Rydberg blockade on a 24-site patch of the honeycomb lattice, at detuning Δ = −1

24 atoms sit on a triangular grid of spacing 1 (dots are empty):
   .   1   .   .   .   2   .
 3   4   .   .   .   .   5   6
   .   7   8   .   9  10   .
 .  11   .  12  13   .  14   .
   .  15  16   .  17  18   .
19  20   .   .   .   .  21  22
   .  23   .   .   .  24   .
A radius of 1.3 blockades 25 pairs. No such pair may be doubly excited. In units of half the Rabi frequency, H = −Σ σˣᵢ − Δk on the allowed configurations, where k counts excited atoms and Δ = −1. Bound the lowest energy E₀.

Bounds, including those on Hψ/ψ, ⟨k⟩ and the cliques' levels, are rounded outwards (lower ones down, upper ones up). Widths come from the printed bounds.

Keeping the blockade only inside the cliques {1,4}, {2,5}, {3}, {6}, {7,8}, {9,13}, {10,14}, {11,15}, {12,16}, {17,18}, {19,20}, {21,22}, {23}, {24} enlarges the space, which can only lower the energy. Each clique is then a superatom whose drive grows as √size, with lowest level −(−1 + √(1 + 4×2))/2 = −1 and −(−1 + √(1 + 4×1))/2 > −0.619, so E₀ ≥ −10×1 − 4×0.619 = −12.476.

Off-diagonal elements are ≤ 0, so E₀ ≥ min Hψ/ψ for any ψ > 0 (Barta). The N(k) configurations with k excitations leave at most F(k) atoms free to be excited. Take ψ = 0.55ᵏ. Then Hψ/ψ (last column) is lowest for an excited set that leaves the most free:
k | N | F | −k/0.55 + k − 0.55F ≥
0 | 1 | 24 | −13.2
1 | 24 | 22 | −12.92
2 | 251 | 21 | −13.19
3 | 1510 | 19 | −12.91
4 | 5817 | 18 | −13.18
5 | 15,140 | 16 | −12.9
6 | 27,418 | 15 | −13.16
7 | 35,092 | 13 | −12.88
8 | 31,916 | 12 | −13.15
9 | 20,546 | 9 | −12.32
10 | 9228 | 7 | −12.04
11 | 2810 | 6 | −12.3
12 | 550 | 3 | −11.47
13 | 62 | 1 | −11.19
14 | 3 | 0 | −11.46
So this ψ gives E₀ ≥ −13.20. From above, ψ = 0.45ᵏ weights the rows by N×0.2025ᵏ, mostly k = 0 (2.2%), k = 1 (10.5%), k = 2 (22.3%), k = 3 (27.2%), k = 4 (21.2%), k = 5 (11.2%), k = 6 (4.1%) and k = 7 (1.1%). The unrounded weights give ⟨k⟩ ≥ 3.113, so E₀ ≤ −(−1 + 2/0.45)⟨k⟩ ≤ −10.72.

Now let ψ be any function of k. Barta gives E₀ ≥ −13.02 if every ratio r(k) = ψ(k+1)/ψ(k) has F(k)r(k) ≤ 13.02 + k − k/r(k−1). Rounding each down:
  r(0) = 13.02/24 → 0.5425
  r(1) = (13.02 + 1 − 1/0.5425)/22 → 0.5534
  r(2) = (13.02 + 2 − 2/0.5534)/21 → 0.5431
  r(3) = (13.02 + 3 − 3/0.5431)/19 → 0.5524
  r(4) = (13.02 + 4 − 4/0.5524)/18 → 0.5432
  r(5) = (13.02 + 5 − 5/0.5432)/16 → 0.5509
  r(6) = (13.02 + 6 − 6/0.5509)/15 → 0.5419
  r(7) = (13.02 + 7 − 7/0.5419)/13 → 0.5463
  r(8) = (13.02 + 8 − 8/0.5463)/12 → 0.5313
  r(9) = (13.02 + 9 − 9/0.5313)/9 → 0.5644
  r(10) = (13.02 + 10 − 10/0.5644)/7 → 0.7574
  r(11) = (13.02 + 11 − 11/0.7574)/6 → 1.5827
  r(12) = (13.02 + 12 − 12/1.5827)/3 → 5.8126
  r(13) = (13.02 + 13 − 13/5.8126)/1 → 23.7834
and finally 13.02 + 14 − 14/23.7834 ≈ 26 ≥ 0. This is a tridiagonal eigenproblem with squared off-diagonals (k+1)F(k) = 24, 44, 63, 76, 90, 96, 105, 104, 108, 90, 77, 72, 39, 14. Rayleigh's upper bound replaces F(k) by its mean (k+1)N(k+1)/N(k), giving 24, 2²×251/24 ≈ 41.8, 3²×1510/251 ≈ 54.1, 4²×5817/1510 ≈ 61.6, 5²×15140/5817 ≈ 65.1, 6²×27418/15140 ≈ 65.2, 7²×35092/27418 ≈ 62.7, 8²×31916/35092 ≈ 58.2, 9²×20546/31916 ≈ 52.1, 10²×9228/20546 ≈ 44.9, 11²×2810/9228 ≈ 36.8, 12²×550/2810 ≈ 28.2, 13²×62/550 ≈ 19.1, 14²×3/62 ≈ 9.48.

Or each excited atom brings its own factor:
atoms | neighbours | factor | true occupation ≈
1, 2, 3, 6, 19, 22, 23, 24 | 1: {4} | 0.57 | 0.22
8, 9, 16, 17 | 8: {7,12} | 0.5 | 0.15
11, 14 | 11: {7,15} | 0.5 | 0.15
4, 5, 20, 21 | 4: {1,3,7} | 0.4 | 0.07
7, 10, 15, 18 | 7: {4,8,11} | 0.5 | 0.10
12, 13 | 12: {8,13,16} | 0.5 | 0.09
Of the 150,368 configurations, none is worse than the first of these three:
  none excited, all free: −8×0.57 − 4×0.4 − 12×0.5 ≥ −12.160
  {8,11,16} excited, {1…6,9,10,13,14,17…24} free: 3 − 3/0.5 − 8×0.57 − 4×0.4 − 6×0.5 ≥ −12.160
  {8,9,11,14,16,17} excited, {1…6,19…24} free: 6 − 6/0.5 − 8×0.57 − 4×0.4 ≥ −12.160
So E₀ ≥ −12.160, against −13.20 with one factor.

Barta's and Rayleigh's bounds, each optimized separately, with parameters counted after symmetry and widths relative to the 10.9172 that driving provably gains:
  ψ(k), from the two tridiagonal eigenvalues (14 parameters): [−13.0112, −10.7410], 21%
  a factor per excited atom (6 parameters, 0.5 s): [−12.1157, −10.9032], 11%
  × a function of k (19 parameters, 2 s): [−11.8896, −10.9044], 9.0%
  × a factor per free atom (24 parameters, 3 s): [−11.0224, −10.9167], 0.97%
  × pair factors at distance 2 in the blockade graph (31 parameters, 4 s): [−10.9671, −10.9168], 0.46%
  eigenvector (all 150,368 configurations, 1 s): [−10.9173, −10.9172]

Elsewhere ψ(k) gives [−5.48, −5.16] at Δ = −4, [−19.07, −14.99] at Δ = 0, [−37.33, −32.64] at Δ = 2 and [−280.71, −280.47] at Δ = 20. For large Δ the ends approach −14Δ − 14/Δ and −14Δ − 9.48/Δ.